Exactly solvable pieces for the spin-1/2 Heisenberg model on a bond-depleted face-centred cubic lattice, J = (1, 1, 1)

Spins 1/2 sit on an infinite face-centred cubic lattice with 1/3 of its bonds removed. Its 3D cell has three sites (A1, A2, B), and B(1,−1,0) is B shifted by (1,−1,0) cells. Each cell's twelve bonds form three symmetry classes:
class 1, J₁ = 1: A1–B, A1–B(1,−1,0), A2–B(1,0,−1), A2–B(0,−1,−1) (making sheets)
class 2, J₂ = 1: A1–A2, A1–A2(−1,0,0), A1–A2(0,−1,0), A1–A2(−1,−1,0) (making sheets)
class 3, J₃ = 1: A1–A1(1,0,0), A1–A1(0,1,0), A2–A2(1,0,0), A2–A2(0,1,0) (making sheets)
H = Σ J Sᵢ·Sⱼ counts each bond once, with ħ = 1. Bound the ground-state energy per site, e.

Decimal bounds are rounded outwards (lower ones down, upper ones up). Gaps and percentages come from the printed numbers.

Let cₖ be the mean of ⟨S·S⟩ over class k. The classes have 4/3, 4/3 and 4/3 bonds per site, so e = (4/3)c₁ + (4/3)c₂ + (4/3)c₃. An operator inequality on a small piece, averaged over its symmetry copies, constrains c₁, c₂ and c₃ in any state. Minimizing e under such constraints gives a lower bound. A piece's sites are numbered as listed, and a sum of spins shares its letter with its quantum number.

Single bonds allow −3/4 ≤ c₁, c₂, c₃ ≤ 1/4, so e ≥ −3, with the optimum c = (−3/4, −3/4, −3/4).

Stars.
(a) On the four-arm star {B, A1, A1(−1,1,0), A2(−1,0,1), A2(0,1,1)}, K = S₂+S₃+S₄+S₅ and T = S₁+K give S₁·K = (1/2)T(T+1) − (1/2)K(K+1) − 3/8, with minimum −3/2 at (K, T) = (2, 3/2) (next −1 at (1, 1/2), then 0 at (0, 1/2)). Its four bonds of class 1 give 4c₁ ≥ −3/2, which the last optimum's −3 violates.
(b) On the ten-arm star {A1, A2, B, A1(1,0,0), A1(−1,0,0), A1(0,1,0), A1(0,−1,0), A2(−1,0,0), A2(0,−1,0), A2(−1,−1,0), B(1,−1,0)}, K = S₂+…+S₁₁ and T = S₁+K give S₁·K = (1/2)T(T+1) − (1/2)K(K+1) − 3/8, with minimum −3 at (K, T) = (5, 9/2) (next −5/2 at (4, 7/2), then −2 at (3, 5/2)). Its bonds 1–3, 1–11 (class 1), 1–2, 1–8, 1–9, 1–10 (class 2) and 1–4, 1–5, 1–6, 1–7 (class 3) give 2c₁ + 4c₂ + 4c₃ ≥ −3, which the last optimum's −15/2 violates.
By (a) and (b), e = (1/6)(4c₁) + (1/3)(2c₁ + 4c₂ + 4c₃) ≥ −1/4 − 1 = −5/4, now at c = (−3/8, −1/4, −5/16).

Simplices.
(c) On the triangle {A1, A2, A1(1,0,0)}, T = S₁+S₂+S₃ gives S₁·S₂ + S₁·S₃ + S₂·S₃ = (1/2)T(T+1) − 9/8, with minimum −3/4 at T = 1/2 (next 3/4 at 3/2). Its bonds 1–2, 2–3 (class 2) and 1–3 (class 3) give 2c₂ + c₃ ≥ −3/4, which the last optimum's −13/16 violates.
The new optimum also rests on a piece of an earlier kind.
(d) On the six-arm star {A1, B, A1(1,0,0), A1(−1,0,0), A1(0,1,0), A1(0,−1,0), B(1,−1,0)}, K = S₂+…+S₇ and T = S₁+K give S₁·K = (1/2)T(T+1) − (1/2)K(K+1) − 3/8, with minimum −2 at (K, T) = (3, 5/2) (next −3/2 at (2, 3/2), then −1 at (1, 1/2)). Its bonds 1–2, 1–7 (class 1) and 1–3, 1–4, 1–5, 1–6 (class 3) give 2c₁ + 4c₃ ≥ −2, which the last optimum's −2 just meets.
By (a), (d) and (c), e = (1/4)(4c₁) + (1/6)(2c₁ + 4c₃) + (2/3)(2c₂ + c₃) ≥ −3/8 − 1/3 − 1/2 = −29/24, now at c = (−3/8, −7/32, −5/16).

Complete multipartite pieces.
(e) On the square pyramid {A1, A2, A2(−1,−1,0), A2(−1,0,0), A2(0,−1,0)}, K = S₂+S₃, L = S₄+S₅ and T = S₁+K+L give S₁·K + S₁·L + K·L = (1/2)T(T+1) − (1/2)L(L+1) − (1/2)K(K+1) − 3/8, with minimum −2 at (K, L, T) = (1, 1, 1/2) (next −1 at (0, 1, 1/2)), up to swapping like groups of sites. Its bonds 1–2, 1–3, 1–4, 1–5 (class 2) and 2–4, 2–5, 3–4, 3–5 (class 3) give 4c₂ + 4c₃ ≥ −2, which the last optimum's −17/8 violates.
By (a) and (e), e = (1/3)(4c₁) + (1/3)(4c₂ + 4c₃) ≥ −1/2 − 2/3 = −7/6, now at c = (−3/8, −1/4, −1/4).

Pieces with weighted inner bonds.
(f) On the four-triangle windmill {A1, A2, A1(1,0,0), A1(−1,0,0), A2(−1,−1,0), A1(0,1,0), A2(−1,0,0), A1(0,−1,0), A2(0,−1,0)}, K = S₂+S₃, L = S₄+S₅, M = S₆+S₇, N = S₈+S₉, P = K+L+M+N and T = S₁+P give 2S₁·P + S₈·S₉ + S₆·S₇ + S₄·S₅ + S₂·S₃ = T(T+1) − P(P+1) + (1/2)N(N+1) + (1/2)M(M+1) + (1/2)L(L+1) + (1/2)K(K+1) − 15/4, with minimum −4 at (K, L, M, N, P, T) = (0, 0, 0, 1, 1, 1/2), (0, 0, 1, 1, 2, 3/2), (0, 1, 1, 1, 3, 5/2) and (1, 1, 1, 1, 4, 7/2) (next −3), up to swapping like groups of sites. Its eight class-2 and four class-3 bonds, counted with their weights, give 12c₂ + 8c₃ ≥ −4, which the last optimum's −5 violates.
By (a), (d) and (f), e = (5/18)(4c₁) + (1/9)(2c₁ + 4c₃) + (1/9)(12c₂ + 8c₃) ≥ −5/12 − 2/9 − 4/9 = −13/12, now at c = (−3/8, −1/8, −5/16).

Trial states give upper bounds.
Put A2 and B down and A1 up, reversing with each step along the first or second axis. Then 4 of 4, 2 of 4 and 4 of 4 bonds are antiparallel, so c = (−1/4, 0, −1/4) and e ≤ −2/3 < −0.6666.
On each antiparallel bond, with i up and j down, now apply exp(−2iθ SˣᵢSʸⱼ), and write s = sin θ, u = cos θ. These gates commute, and a partner of spin S shortens a site's mean spin by u^(2S). Summing 2S over a site's partners gives m = 8 (A1, A2) and 4 (B). With g = uᵐ⁻¹, a gated bond's ⟨S·S⟩ is multiplied by gᵢgⱼ + s(gᵢ + gⱼ), and any other's by u^(2S) for each partner that its ends don't share:
  c₁ = −(1/4)u¹⁰ − (1/4)su³ − (1/4)su⁷
  c₂ = (1/8)u⁸ − (1/8)u¹⁴ − (1/4)su⁷
  c₃ = −(1/4)u¹⁴ − (1/2)su⁷
At s = 0.16, c ≈ (−0.29460, −0.02809, −0.28156) and e ≤ −0.8056.

Each row keeps the pieces above it, except in the last column. Gaps run from the exact fractions above to the −0.8056 of the gated state, relative to its magnitude.
pieces added | inequalities kept for these pieces (the strongest for each left side) | e ≥ | gap | e ≥ from these and single bonds
single bonds | 6 | −3.0000 | 272% | −3.0000
stars | 21 | −1.2500 | 55% | −1.2500
simplices | 1 | −1.2084 | 50% | −2.0000
complete multipartite pieces | 9 | −1.1667 | 45% | −1.6667
pieces with weighted inner bonds | 77 | −1.0834 | 34% | −1.1980
The last column also rests on:
  4c₁ + 3c₂ + 2c₃ ≥ −11/4, from weights 2 (1–2, 1–3, 1–4, 1–5) and 1 (4–5) on the 5-site piece {A1, B, B(1,−1,0), A2, A1(1,0,0)}
  −8c₂ + 4c₃ ≥ −2, from weights 1 (2–4, 2–5, 3–4, 3–5) and −2 (1–2, 1–3, 1–4, 1–5) on the square pyramid {A1, A2, A2(−1,−1,0), A2(−1,0,0), A2(0,−1,0)}
  8c₂ + 12c₃ ≥ −5, from weights 2 (1–2, 1–3, 1–4, 1–5, 1–6, 1–7, 1–8, 1–9) and 1 (6–8, 6–9, 7–8, 7–9) on the 9-site piece {A1, A1(1,0,0), A1(−1,0,0), A1(0,1,0), A1(0,−1,0), A2, A2(−1,−1,0), A2(−1,0,0), A2(0,−1,0)}
  for simplices, e = (4/3)c₁ + (2/3)c₃ + (2/3)(2c₂ + c₃) ≥ −1 − 1/2 − 1/2 = −2
  for complete multipartite pieces, e = (4/3)c₁ + (1/3)(4c₂ + 4c₃) ≥ −1 − 2/3 = −5/3
  for pieces with weighted inner bonds, e = (1/3)(4c₁ + 3c₂ + 2c₃) + (1/96)(−8c₂ + 4c₃) + (5/96)(8c₂ + 12c₃) ≥ −11/12 − 1/48 − 25/96 = −115/96
Of the inequalities kept in all rows together, 99 aren't printed above, as no bound in the table needs them.

So −1.0834 ≤ e ≤ −0.8056. The gated state leaves slack 0.3216 in (a), 0.2846 in (d) and 1.4104 in (f). Multiplied by 5/18, 1/9 and 1/9, that is 32.2%, 11.4% and 56.4% of the gap of 0.2778. With e ≤ −0.8056, single bonds and the lettered inequalities force −0.375 ≤ c₁ ≤ −0.125; −0.500 ≤ c₂ ≤ 0.084; c₃ ≥ −0.438.

Varying J₂ alone also uses:
  4c₁ + 8c₂ + 2c₃ ≥ −7/2, from weights 2 (1–2, 1–3, 1–4, 1–5, 1–6, 1–7) and 1 (4–5, 6–7) on the 7-site piece {A1, B, B(1,−1,0), A2, A2(0,−1,0), A2(−1,0,0), A2(−1,−1,0)}
The bound is then a broken line:
J₂ | optimal c | e ≥
0 to 3/2 | (−3/8, −1/8, −5/16) | −11/12 − (1/6)J₂
3/2 to 2 | (−3/8, −1/5, −1/5) | −23/30 − (4/15)J₂